Onsager's bound for 16 fermions with eight internal states around a charge 16

In atomic units and in the continuum, 16 fermions of unit mass, each with eight internal states, around a fixed charge 16 have H = Σ (pᵢ²/2 − 16/rᵢ) + Σ 1/rᵢⱼ, with 120 pairs. Bound the lowest energy E.

Final and intermediate bounds are rounded outwards (lower ones down, upper ones up), with their coefficients rounded in the safe direction. Gaps and percentages come from the printed numbers.

1. Bare shells. The repulsion is positive and can be dropped. The levels −128/n², with 8n² places each, fill as 8, 8, so E ≥ −128·(8 + 8/4) = −1280.

2. Screened shells. Let v = δ/(e^(δr) − 1). Lowering the centrifugal 1/r² to v² + δv makes −16v solvable (Eckart), with levels −(16/n − nδ/2)²/2 for all ℓ < n. Once n²δ ≥ 32 a level counts as 0, which is higher. Their filled sum is at least
S = −4(16 − δ/2)² − 4(8 − δ)² = −1280 + 128δ − 5δ².
A cloud with potential Q(1/r − v) turns p²/2 − 16/r into Q/16 of the screened operator plus 1 − Q/16 of the bare one, and each is filled separately.

3. One kernel for everything. The kernel w = 1/r − v has a positive Fourier transform (Mathieu's inequality), and w(0) = δ/2. So the w-energy of 16 unit charges and a central −Q, self-energies included, isn't negative: Σ 1/rᵢⱼ ≥ QΣ w(rᵢ) − (16 + Q²)δ/4. Here and below, the rows show the best Q from a scan of integers, and a few others.
Q = 8: E ≥ (1/2)S − (1/2)·1280 − (16/4 + 64/4)δ ≥ −1280 + 44δ − 2.5δ², at least −1086.4 for δ = 8.8.
Q = 11: E ≥ (11/16)S − (5/16)·1280 − (16/4 + 121/4)δ ≥ −1280 + 53.75δ − 3.438δ², at least −1070.0 for δ = 7.8.
Q = 16: E ≥ S − (16/4 + 256/4)δ ≥ −1280 + 60δ − 5δ², at least −1100 for δ = 6.

4. Onsager's inequality. The kernel (1 − e^(−μr))/r < 1/r is positive definite, and completing its square about a potential u(r)/r with u(0) = 0 gives Σ 1/rᵢⱼ ≥ Σ u(rᵢ)/rᵢ − ½∫(u′² + u″²/μ²)dr − 8μ. For u = Q(1 − rv) the integral term is Q²(δ + δ³/(5μ²))(15 − π²)/36, and (15 − π²)/36 < 1/7. The best μ/δ is near (Q²/140)^(1/3).
Q = 8, μ = 0.77δ: E ≥ (1/2)S − (1/2)·1280 − (64/7 + 64/(35·0.77²) + 16·0.77/2)δ ≥ −1280 + 45.61δ − 2.5δ², at least −1072.0 for δ = 9.1.
Q = 12, μ = δ: E ≥ (3/4)S − (1/4)·1280 − (144/7 + 144/(35·1²) + 16·1/2)δ ≥ −1280 + 63.31δ − 3.75δ², at least −1012.8 for δ = 8.4.
Q = 16, μ = 1.2δ: E ≥ S − (256/7 + 256/(35·1.2²) + 16·1.2/2)δ ≥ −1280 + 76.74δ − 5δ², at least −985.6 for δ = 7.7.

5. A trial state. For this bound, take the filling 1s⁸ 2p⁸, which needn't be the atom's own. Average over determinants and drop exchange. By Newton's theorem each pair repels by at most ⟨1/r⟩ of its later member, so each subshell sees a point charge Z* and can be hydrogenic. Within a nodeless one there is a further factor 1 − C(4n, 2n)/16ⁿ, at most 5/8 for 1s and 0.73 for 2p.
1s⁸: Z* = 16 − 3.5·5/8 = 13.8125, energy −8·13.8125²/2 ≤ −763.1
2p⁸: Z* = 16 − 8 − 3.5·0.73 = 5.445, energy −8·5.445²/8 ≤ −29.6
The sum gives E ≤ −792.7.

Result: −985.6 ≤ E ≤ −792.7. Relative to the trial state's total binding, 792.7, the gaps are 61.5% (no repulsion), 35.0% (Onsager, one kernel) and 24.3% (Onsager). Screening with Q = 16 closes 60.4% of the first gap.

Second case. 16 fermions of unit mass, each with eight internal states, around a fixed charge 17 have H = Σ (pᵢ²/2 − 17/rᵢ) + Σ 1/rᵢⱼ, with 120 pairs.

1. Bare shells. The levels −289/(2n²), with 8n² places each, fill as 8, 8, so E ≥ −(289/2)·(8 + 8/4) = −1445.

2. Screened shells. Their filled sum is at least
S = −4(17 − δ/2)² − 4(17/2 − δ)² = −1445 + 136δ − 5δ².

3. Onsager's inequality. The kernel (1 − e^(−μr))/r < 1/r is positive definite, and completing its square about a potential u(r)/r with u(0) = 0 gives Σ 1/rᵢⱼ ≥ Σ u(rᵢ)/rᵢ − ½∫(u′² + u″²/μ²)dr − 8μ. The best μ/δ is near (Q²/140)^(1/3).
Q = 8, μ = 0.77δ: E ≥ (8/17)S − (9/17)·1445 − (64/7 + 64/(35·0.77²) + 16·0.77/2)δ ≥ −1445 + 45.61δ − 2.353δ², at least −1224.0 for δ = 9.7.
Q = 12, μ = δ: E ≥ (12/17)S − (5/17)·1445 − (144/7 + 144/(35·1²) + 16·1/2)δ ≥ −1445 + 63.31δ − 3.530δ², at least −1161.2 for δ = 9.
Q = 16, μ = 1.2δ: E ≥ (16/17)S − (1/17)·1445 − (256/7 + 256/(35·1.2²) + 16·1.2/2)δ ≥ −1445 + 76.74δ − 4.706δ², at least −1132.2 for δ = 8.2.
Q = 17, μ = 1.3δ: E ≥ S − (289/7 + 289/(35·1.3²) + 16·1.3/2)δ ≥ −1445 + 79.42δ − 5δ², at least −1129.7 for δ = 7.9.

4. A trial state.
1s⁸: Z* = 17 − 3.5·5/8 = 14.8125, energy −8·14.8125²/2 ≤ −877.6
2p⁸: Z* = 17 − 8 − 3.5·0.73 = 6.445, energy −8·6.445²/8 ≤ −41.5
The sum gives E ≤ −919.1.

Result: −1129.7 ≤ E ≤ −919.1. Relative to the trial state's total binding, 919.1, the gaps are 57.2% (no repulsion) and 22.9% (Onsager). Screening with Q = 17 closes 60.0% of the first gap.